Certified bond orders and spin correlations of the cyclononatetraenyl radical in the Hubbard model

The molecule is C₉H₉, with the SMILES [CH]1C=CC=CC=CC=C1. Its nine carbons, numbered in that order, have one π orbital each, and the nine bonds are 1–2–…–9 and 1–9. The Hamiltonian is H = −t Σ hᵢⱼ + U Σ nᵢ↑nᵢ↓, where hᵢⱼ = Σσ (c†ᵢσ cⱼσ + h.c.) hops along a bond. Here t = 1 and U = 1.5, so energies are in units of t.

Consider the lowest state of this finite lattice model with nine π electrons and total spin S = Sᶻ = 1/2, or the equal mixture if there are several. We bound its expectation values of four local operators X, such as h₁₂, n₁↑n₁↓ and S₁·S₂. A bond's order is ⟨hᵢⱼ⟩/2.

Bounds are rounded outwards (lower ones down, upper ones up). Ratios and percentages come from the printed numbers.

The Hückel levels are −2, −1.532 (twice), −0.347 (twice), 1 (twice) and 1.879 (twice), so nine free electrons leave an open shell, with three in the two orbitals at −0.347. A Lanczos vector of spin 1/2 over 15,876 determinants shows that the lowest doublet has ⟨H⟩ ≤ −8.2048, against −7.8681 for the best determinant found, a correlation energy of 0.3367. So that doublet's ⟨X⟩ lies between the least and greatest values over all moments that obey its ceiling on ⟨H⟩, make ⟨A†B⟩ a positive semidefinite matrix, and have ⟨A†Z⟩ = 0 for Z = Σnᵢ − 9 and the total Sᶻ − 1/2 and S⁺. They are also invariant under the 18 permutations of the atoms that preserve H. A and B run over 1, cᵢσ, nᵢ, nᵢ↑nᵢ↓, cᵢ↑cᵢ↓ and the spins Sᵢ and the families below, together with adjoints, spin-rotated images and i ↔ j.

level | added | moments | ⟨H⟩ ≥ | room under the ceiling | room/correlation energy | seconds for all X
1 | nᵢ↓cᵢ↑ on the 9 atoms | 59 | −8.6254 | 0.4206 | 125% | 1.1
2 | Sᶻᵢcⱼ↑ + S⁻ᵢcⱼ↓ on the 9 bonds; Sᶻᵢcₖ↑ + S⁻ᵢcₖ↓ on the 9 pairs i, k two bonds apart | 197 | −8.3791 | 0.1743 | 52% | 6.2
3 | nᵢcⱼ↑ on the 9 bonds; c†ⱼ↓cᵢ↑cᵢ↓ on the 9 bonds; c†ᵢσ cⱼσ′ and cᵢσ cⱼσ′ on the 9 bonds | 488 | −8.3334 | 0.1286 | 38% | 30
4 | stationarity conditions, ⟨[H, A†B]⟩ = 0, true of any eigenstate, for A and B of the form cᵢ↑ or nᵢ↓cᵢ↑ | 488 | −8.3272 | 0.1224 | 36% | 30

Each end of each interval on ⟨X⟩ has its own verified certificate.

X | level 1 | level 2 | level 3 | level 4 | symmetry-averaged trial state
h₁₂ | [1.065, 1.238] | [1.116, 1.233] | [1.128, 1.229] | [1.160, 1.215] | 1.198
n₁↑n₁↓ | [0.102, 0.218] | [0.136, 0.214] | [0.144, 0.212] | [0.165, 0.202] | 0.191
S₁·S₂ | [−0.51, 0.42] | [−0.291, −0.141] | [−0.274, −0.165] | [−0.254, −0.171] | −0.198
S₁·S₃ | [−0.51, 0.42] | [−0.037, 0.107] | [−0.019, 0.094] | [−0.017, 0.088] | 0.026

No level proves that the spins on atoms 1 and 3 are ferromagnetically correlated, as in the trial state. Stationarity narrows the intervals by 7% for S₁·S₃ up to 46% for n₁↑n₁↓.

A worse trial state raises the ceiling. At level 3 the interval for h₁₂ then grows like this:

ceiling raised by | room | interval | width/√room
0 | 0.1286 | [1.128, 1.229] | 0.28
0.1 | 0.2286 | [1.101, 1.236] | 0.28
0.4 | 0.5286 | [1.036, 1.242] | 0.28
2 | 2.1286 | [0.773, 1.242] | 0.32

From the first row to the third, the width goes as the room to the power 0.50, near the ½ expected if the least energy at fixed ⟨X⟩ is quadratic in ⟨X⟩.